Bounds on ground-state correlations in the Kondo–Heisenberg model on the stub chain at n = 5/9

Spin-½ electrons move on an infinite one-dimensional lattice with sites A, B and C in each cell. Each site i also has a localized spin ½, labelled i′. Each cell's bonds, with the far end's cell offset in brackets, are of two types:
  α (backbone): A–B, B–A(1), with t = 1, J′ = 2
  β (stubs): A–C, with t = 2, J′ = 8
Coordination numbers are 3 for A, 2 for B, and 1 for C.

  H = Σ_bonds [−t T_ij + J′ S_i′·S_j′] + Σ_sites J_K S_i·S_i′,

with T_ij = Σ_σ (c†_iσ c_jσ + h.c.), n_i = n_i↑ + n_i↓ and S_i the spin at i. Here J_K = 2. There are n = 5/9 electrons per site, or 5/3 per cell, and e is the ground-state energy per site. What can be proved about ⟨S(C0)·S(C0′)⟩ and ⟨n(C0)⟩ and about other local means, in any ground state averaged over the translations and point symmetries of H? Sites are named by position, so B1 is site B of cell 1.

Bounds and proved ranges are rounded outwards (lower ends down, upper ends up). Percentages and ratios come from the printed numbers.

Averaging also over spin rotations changes none of the means bounded here. The state's expectation values (moments) have the given density, and obey four more kinds of constraint. Minimizing and maximizing a mean over all symmetric moments that do so is a semidefinite program, whose dual certifies the range.

Positivity: ⟨O†O⟩ ≥ 0 for every O on one bond, and for all linear combinations of the following. Operators are taken from windows: those of radius 0 and 1, counted in bonds, around the sites A0 B0 C0 hold 3 and 5 sites. The largest supplies c_i; {b_i, S_i′ c_i}. That of radius 0 supplies S_i; {n_i, n_i², S_i S_i′}; c_i c_i; c†_i c_j; c_i c_j; ñ_i c_j; S_i c_j; c†_i c_j c_j; S_i S_j; c†_i c_j c_k; S_i c_l; ñ_i c_l; S_i b_j; ñ_i ñ_j c_k. Here a pair i, j is a bond; a triple i, j, k is any three connected sites; l is two bonds from i; ñ_i = n_i − 1; b_iσ = (2n_i,−σ − 1)c_iσ. Adjoints and all spin components are included, and an index may be primed. These involve 673 moments and give e ≥ −3.683.

Energy: a ground state lies below every trial state. Uncorrelated sites, filled at random so as to minimize just the on-site terms, have energy −5/6. A Fermi sea among frozen local spins (a net spin of 0.17 per site) gives e ≤ −2.424. Matrix-product states of bond dimension 16, 40 and 100 give e ≤ −3.527, −3.540 and −3.541, the last with Sᶻ = 1/2 per cell. So the moments' energy is held below −3.541.

Stationarity: ⟨[H, O]⟩ = 0 for every number-conserving O. A search among O of low degree gave 31 independent equations with no new moments, raising the bound to −3.675. Examples follow. We write S_ij = ½ c†_i σ c_j + h.c. (σ being the Pauli matrices).
O = Σ_σ c†_iσ c_jσ − h.c., with i = C0, j = A0, gives after merging equivalent terms
  −4⟨n(A0)⟩ + 4⟨n(C0)⟩ + 2⟨T(B0,C0)⟩ − 2⟨S(A0′)·S(A0,C0)⟩ + 2⟨S(C0′)·S(A0,C0)⟩ = 0.
From the best trial state's unrounded means these terms are about −3.232, 2.103, 1.140, −0.007 and −0.005, with sum −0.001. Without stationarity, the moments found at the lowest and highest ⟨S(C0)·S(C0′)⟩ make it 0.71 and 1.10.
O = Σ_σ c†_iσ c_jσ − h.c., with i = B1, j = A1, gives after merging equivalent terms
  −2⟨n(A1)⟩ + 2⟨n(B1)⟩ + 2⟨T(B1,C1)⟩ − ⟨T(A1,A2)⟩ + ⟨T(B0,B1)⟩ − 2⟨S(A1′)·S(A1,B1)⟩ + 2⟨S(B1′)·S(A1,B1)⟩ = 0.
From the best trial state's unrounded means these terms are about −1.62, 0.67, 1.14, −0.30, 0.24, 0.02 and −0.15, which cancel to two decimals. Without stationarity, the moments found at the lowest and highest ⟨S(C0)·S(C0′)⟩ make it 0.02 and −0.12.

Stability: the state is a ground state of H − μN for some chemical potential μ, so ⟨O†[H − μN, O]⟩ ≥ 0. This is imposed for linear combinations of one-site operators from the window of radius 0. Since μ is unknown, they have to conserve N. For Hermitian O it is the sum rule ⟨[O, [H, O]]⟩ ≥ 0, and with d_i = n_i↑ n_i↓ and X_ij = Σ_σ (c†_iσ c_jσ + h.c.) n_i,−σ:
  O = n(C0) gives 2⟨T(A0,C0)⟩ ≥ 0;
  O = d(C0) gives 2⟨X(C0,A0)⟩ ≥ 0;
  O = Sᶻ(C0) gives 0.5⟨T(A0,C0)⟩ − (4/3)⟨S(C0)·S(C0′)⟩ ≥ 0.

The table has the proved ranges as constraints are added, and then as some are weakened again.
constraints | ⟨S(C0)·S(C0′)⟩ | ⟨n(C0)⟩ | seconds
single bonds and energy | −0.520 to 0.207 | 0.000 to 1.573 | 0.2
positivity and energy | −0.303 to 0.080 | 0.140 to 0.963 | 2
+ stationarity | −0.224 to 0.028 | 0.297 to 0.714 | 3
+ stability | −0.224 to 0.028 | 0.297 to 0.714 | 3
all four, with the mean-field ceiling −2.424 | −0.390 to 0.117 | 0.072 to 1.049 | 3
no energy ceiling | −0.412 to 0.122 | 0.067 to 1.053 | 3
no energy ceiling and no stability | −0.462 to 0.223 | 0.057 to 1.131 | 2
For ⟨S(C0)·S(C0′)⟩, stationarity narrows the range by 34%. With no ceiling it is 2.1 times as wide, and there stability cuts 22% of the range. For ⟨n(C0)⟩, stationarity narrows the range by 49%. With no ceiling it is 2.4 times as wide, and there stability cuts 8.2% of the range.

With all constraints, the proved ranges are these, beside uncertified values.
mean | bonds apart | proved range | best trial state | mean field
⟨n(C0)⟩ | 0 | 0.297 to 0.714 | 0.526 | 0.544
⟨n(A0)⟩ | 0 | 0.538 to 0.883 | 0.808 | 0.833
⟨n(B0)⟩ | 0 | 0.173 to 0.773 | 0.333 | 0.289
⟨d(A0)⟩ | 0 | 0.041 to 0.223 | 0.156 | 0.167
⟨d(B0)⟩ | 0 | 0.000 to 0.136 | 0.020 | 0.020
⟨d(C0)⟩ | 0 | 0.006 to 0.129 | 0.065 | 0.071
⟨T(A0,C0)⟩ | 1 | 0.789 to 1.439 | 1.280 | 1.313
⟨T(A0,B0)⟩ | 1 | 0.451 to 0.954 | 0.745 | 0.742
⟨S(C0)·S(C0′)⟩ | 0 | −0.224 to 0.028 | −0.040 | −0.027
⟨S(B0)·S(B0′)⟩ | 0 | −0.484 to 0.070 | −0.093 | −0.014
⟨S(A0)·S(A0′)⟩ | 0 | −0.127 to 0.042 | −0.054 | −0.041
⟨S(A0′)·S(B0′)⟩ | 1 | −0.480 to −0.011 | −0.131 | −0.250
⟨S(A0′)·S(C0′)⟩ | 1 | −0.744 to −0.509 | −0.710 | −0.250
⟨S(A0)·S(B0)⟩ | 1 | −0.175 to 0.020 | −0.054 | −0.054
⟨n(A0) n(C0)⟩ | 1 | 0.038 to 0.392 | 0.221 | 0.238
⟨n(A0) n(B0)⟩ | 1 | 0.025 to 0.460 | 0.195 | 0.172

The sign of the spin correlation is antiferromagnetic for ⟨S(A0′)·S(B0′)⟩ and ⟨S(A0′)·S(C0′)⟩, and left open for ⟨S(C0)·S(C0′)⟩, ⟨S(B0)·S(B0′)⟩, ⟨S(A0)·S(A0′)⟩ and ⟨S(A0)·S(B0)⟩. The ranges prove, for instance, ⟨S(A0′)·S(B0′)⟩ > ⟨S(A0′)·S(C0′)⟩ and ⟨S(A0)·S(B0)⟩ > ⟨S(A0′)·S(C0′)⟩. They exclude the mean-field value of ⟨S(A0′)·S(C0′)⟩. The energy itself is known to 4.9% of the 2.708 gained over the uncorrelated sites: −3.675 ≤ e ≤ −3.541.